Low levels of the Tietz potential, bounded by tangent power laws

In the continuum in three dimensions, H = −½∇² + V(r) in atomic units, with V(r) = −20/(r(1 + r)²). A level (n,ℓ) has n radial nodes and angular momentum ℓ. Bound (0,0), (0,1), (1,0), (0,2), (1,1), (2,0), (2,1) and (3,0), with errors relative to each level's binding energy.

Bounds are rounded outwards (lower ones down, upper ones up). Errors and gaps come from the printed numbers.

Here V′ = 20(1 + 3r)/(r²(1 + r)³) is positive, and V″ = −40(1 + 4r + 6r²)/(r³(1 + r)⁴). If V is a convex function of h(r), each tangent c + a h lies below V and bounds every level from below, by min–max. Concavity gives upper bounds. Any contact radius t is valid. The tables round the best t, and give the tangent's a and c, the level in the potential a h, and the bound that results. Errors are measured from the middle of the node count's intervals, in the last table.

For h = −1/r, rV″ + 2V′ = −120/(1 + r)⁴ is negative, so V is concave in h. Then a = 20(1 + 3t)/(1 + t)³ and c = 40/(1 + t)³. The Coulomb levels give E ≤ c − 0.5a²/N², with N = n + ℓ + 1. This is best where t³V′ = 20t(1 + 3t)/(1 + t)³ equals N².
level | N | t | a | c | level of a h | upper | error
(0,0) | 1 | 0.05 | 19.868 | 34.55 | −197.37 | −162.8 | 0.73%
(0,1) | 2 | 0.22 | 18.2835 | 22.03 | −41.79 | −19.7 | 7.0%
(1,0) | 2 | 0.22 | 18.2835 | 22.03 | −41.79 | −19.7 | 13%
(0,2) | 3 | 0.73 | 12.322 | 7.7254 | −8.4351 | −0.70 | 57%
(1,1) | 3 | 0.73 | 12.322 | 7.7254 | −8.4351 | −0.70 | 76%
(2,0) | 3 | 0.73 | 12.322 | 7.7254 | −8.4351 | −0.70 | 80%
No tangent was found that puts (2,1) or (3,0) appreciably below the threshold.

From below, V ≥ −20/r gives E ≥ −200/N²: −200 for (0,0), −50.0 for (0,1), −50.0 for (1,0), −22.3 for (0,2), −22.3 for (1,1), −22.3 for (2,0), −12.5 for (2,1) and −12.5 for (3,0).

A validated node count gives the true levels. They are shown with the gap between the best bounds above (or the threshold, for want of an upper one), the uncertified mean radius, and the local power 1 + rV″/V′ there:
level | E between | envelope gap | ⟨r⟩ | power
(0,0) | −164.00 and −163.99 | 23% | 0.0759 | −1.03
(0,1) | −21.19 and −21.18 | 143% | 0.279 | −1.20
(1,0) | −22.69 and −22.68 | 134% | 0.329 | −1.25
(0,2) | −1.620 and −1.619 | 1330% | 0.866 | −1.67
(1,1) | −2.921 and −2.920 | 740% | 0.904 | −1.69
(2,0) | −3.577 and −3.576 | 604% | 0.919 | −1.70
(2,1) | −0.1943 and −0.1942 | 6440% | 2.89 | −2.33
(3,0) | −0.3661 and −0.3660 | 3410% | 2.54 | −2.27

Of the seven steps between these levels in order of energy, the envelopes prove (0,0) < (1,0). Concavity in −1/r itself (Baumgartner–Grosse–Martin) puts (1,0) below (0,1), (1,1) below (0,2), (2,0) below (1,1) and (3,0) below (2,1), in fact by 1.5, 1.3, 0.66 and 0.17.